Density-matrix conditions for a nine-site piece of the triangular lattice in the Hubbard model

The sites, with one orbital each, lie on a triangular grid:

       1
 2   3   4   5
   6       7
     8   9

The 12 nearest-neighbour bonds are 2–3–4–5, 8–9, 1–3, 1–4, 2–6, 3–6, 4–7, 5–7, 6–8 and 7–9. The Hamiltonian is H = −t Σ hᵢⱼ + U Σ nᵢ↑nᵢ↓, where hᵢⱼ = Σσ (c†ᵢσ cⱼσ + h.c.) hops along a bond. Here t = −1 and U = 12, so energies are in units of |t|.

We bound E₀, the lowest energy of this finite lattice model with seven electrons and any spin, by minimizing ⟨H⟩ under conditions that every two-electron density matrix obeys. The dual solutions are verified in interval arithmetic.

Bounds are rounded outwards (lower ones down, upper ones up). Gaps, gains and their percentages come from the printed numbers.

The one-electron levels are −2, −1.532, −1.414, −1.199, −0.347, 0.286, 1.414, 1.879 and 2.912, so seven free electrons leave an open shell, with one in the orbital at −1.199. The best determinant found, with Sᶻ = 5/2, gives E₀ ≤ −5.054 and a Lanczos vector of spin 1/2 over 10,584 determinants gives E₀ ≤ −5.854, a correlation energy of 0.800.

Averaged over spin rotations and the symmetry (2↔5, 3↔4, 6↔7, 8↔9), the one- and two-electron density matrices have 906 distinct entries, which fix ⟨H⟩ and are tied by ⟨Σnᵢ⟩ = 7 and ⟨c†c(Σnᵢ − 7)⟩ = 0. Condition D asks for ⟨A†A⟩ ≥ 0 for every combination A of products cc, which gives blocks of 45 singlet and 36 triplet pairs. Alone, it lets all 21 electron pairs take the ground state of two electrons with the one-body terms divided by 6. That energy is at least −0.5980 for a singlet and −0.5887 for a triplet, so E₀ ≥ 21×(−0.5980) = −12.5580. This puts 5.14 electrons in one orbital.

Q does the same for c†c†, and G for c†c less a constant, with 81 charge and 81 spin operators. T1 and T2 ask for ⟨A†A + AA†⟩ ≥ 0 with A made of ccc or of c†cc, in which three-electron terms cancel. Here their terms lie on at most two sites or on one of the 17 connected triples. Symmetry splits the blocks further.

conditions | largest block | seconds | E₀ ≥ | gap/correlation energy
DQ | 25 | 0.7 | −8.759 | 363%
DG | 41 | 1.3 | −7.217 | 170%
DQG | 41 | 1.6 | −7.035 | 148%
DQG + T1 | 53 | 2.1 | −6.766 | 114%
DQG + T2 terms within a bond | 41 | 1.8 | −6.825 | 121%
DQG + T2 terms on any two sites | 113 | 2.5 | −6.524 | 84%
DQG + T1 + T2 | 164 | 7.0 | −6.355 | 63%
DQG at Sᶻ = ½, without the spin average | 81 | 18 | −6.977 | 140%

The optima found violate the missing conditions by these lowest eigenvalues, for A with a unit vector of coefficients over distinct products of spin orbitals.

optimum | Q (singlet, triplet) | G (charge, spin) | T1 (spin ½, 3/2) | T2 (spin ½, 3/2)
D | −2.1, −2.1 | −5.5, −13 | −1.9, −1.3 | −8.2, −8.0
DQ | imposed | −0.35, −0.47 | −0.10, −0.023 | −0.46, −0.45
DG | −0.094, ≥ 0 | imposed | −0.082, ≥ 0 | −0.085, −0.047
DQG | imposed | imposed | −0.048, ≥ 0 | −0.064, −0.046
DQG + T1 | imposed | imposed | imposed | −0.051, −0.046

A most violated T2 operator at the DQG optimum has 1%, 73% and 26% of its weight on one, two and three sites. Of the 0.680 that T1 and T2 gain together, T1 alone brings 40% and T2 within bonds 31%. Taking one block out of DQG lowers its unrounded bound by 4.947 for D's singlets, 0.359 for G's spin block, 0.182 for Q's singlets, 0.061 for G's charge block and 0.057 for D's triplets, and by under 0.001 for Q's triplets. Some of the uncertified optimal moments compare with the symmetry-averaged trial state's as follows.

moment | DQ | DQG | all five | trial state
⟨n₁⟩ | 0.816 | 0.836 | 0.837 | 0.861
⟨n₂⟩ | 0.790 | 0.819 | 0.805 | 0.780
⟨n₃⟩ | 0.801 | 0.756 | 0.747 | 0.725
⟨n₆⟩ | 0.773 | 0.755 | 0.749 | 0.738
⟨n₈⟩ | 0.729 | 0.753 | 0.780 | 0.827
⟨n₁↑n₁↓⟩ | 0.001 | 0.003 | 0.004 | 0.002
⟨n₂↑n₂↓⟩ | 0.001 | 0.002 | 0.004 | 0.004
⟨n₃↑n₃↓⟩ | 0.004 | 0.008 | 0.013 | 0.012
⟨n₆↑n₆↓⟩ | 0.003 | 0.006 | 0.012 | 0.013
⟨n₈↑n₈↓⟩ | 0.002 | 0.005 | 0.011 | 0.011
⟨h₁₃⟩ | −0.734 | −0.597 | −0.538 | −0.426
⟨h₂₃⟩ | −0.803 | −0.605 | −0.570 | −0.539
⟨h₂₆⟩ | −0.691 | −0.617 | −0.568 | −0.605
⟨h₃₄⟩ | −0.550 | −0.514 | −0.580 | −0.603
⟨h₃₆⟩ | −0.499 | −0.530 | −0.596 | −0.547
⟨S₁·S₃⟩ | −0.284 | −0.114 | −0.081 | 0.008
⟨S₂·S₃⟩ | −0.320 | −0.104 | −0.069 | −0.005
⟨S₂·S₆⟩ | −0.194 | −0.086 | −0.049 | −0.047
⟨S₃·S₄⟩ | −0.174 | −0.048 | −0.094 | −0.172
natural occupation 3 | 1.518 | 1.293 | 1.291 | 1.341
natural occupation 4 | 1.417 | 1.235 | 1.164 | 1.041
natural occupation 5 | 0.191 | 0.575 | 0.559 | 0.589

As the electron number N varies, the first three rungs give these lower bounds. A dash marks a correlation energy that is too small to divide by.

N | best determinant | trial spin | E₀ ≤ | DQ | DG | DQG | last gap/correlation energy
3 | −4.946 | 3/2 | −4.946 | −5.141 | −4.972 | −4.971 | –
4 | −6.144 | 1 | −6.154 | −6.464 | −6.238 | −6.236 | 820%
5 | −6.492 | 3/2 | −6.774 | −7.495 | −7.024 | −6.982 | 74%
6 | −6.205 | 0 | −6.568 | −8.313 | −7.383 | −7.292 | 199%
7 | −5.054 | 1/2 | −5.854 | −8.759 | −7.217 | −7.035 | 148%
8 | −3.447 | 0 | −4.426 | −8.370 | −6.179 | −5.961 | 157%
9 | −1.501 | 1/2 | −2.154 | −5.676 | −3.054 | −2.923 | 118%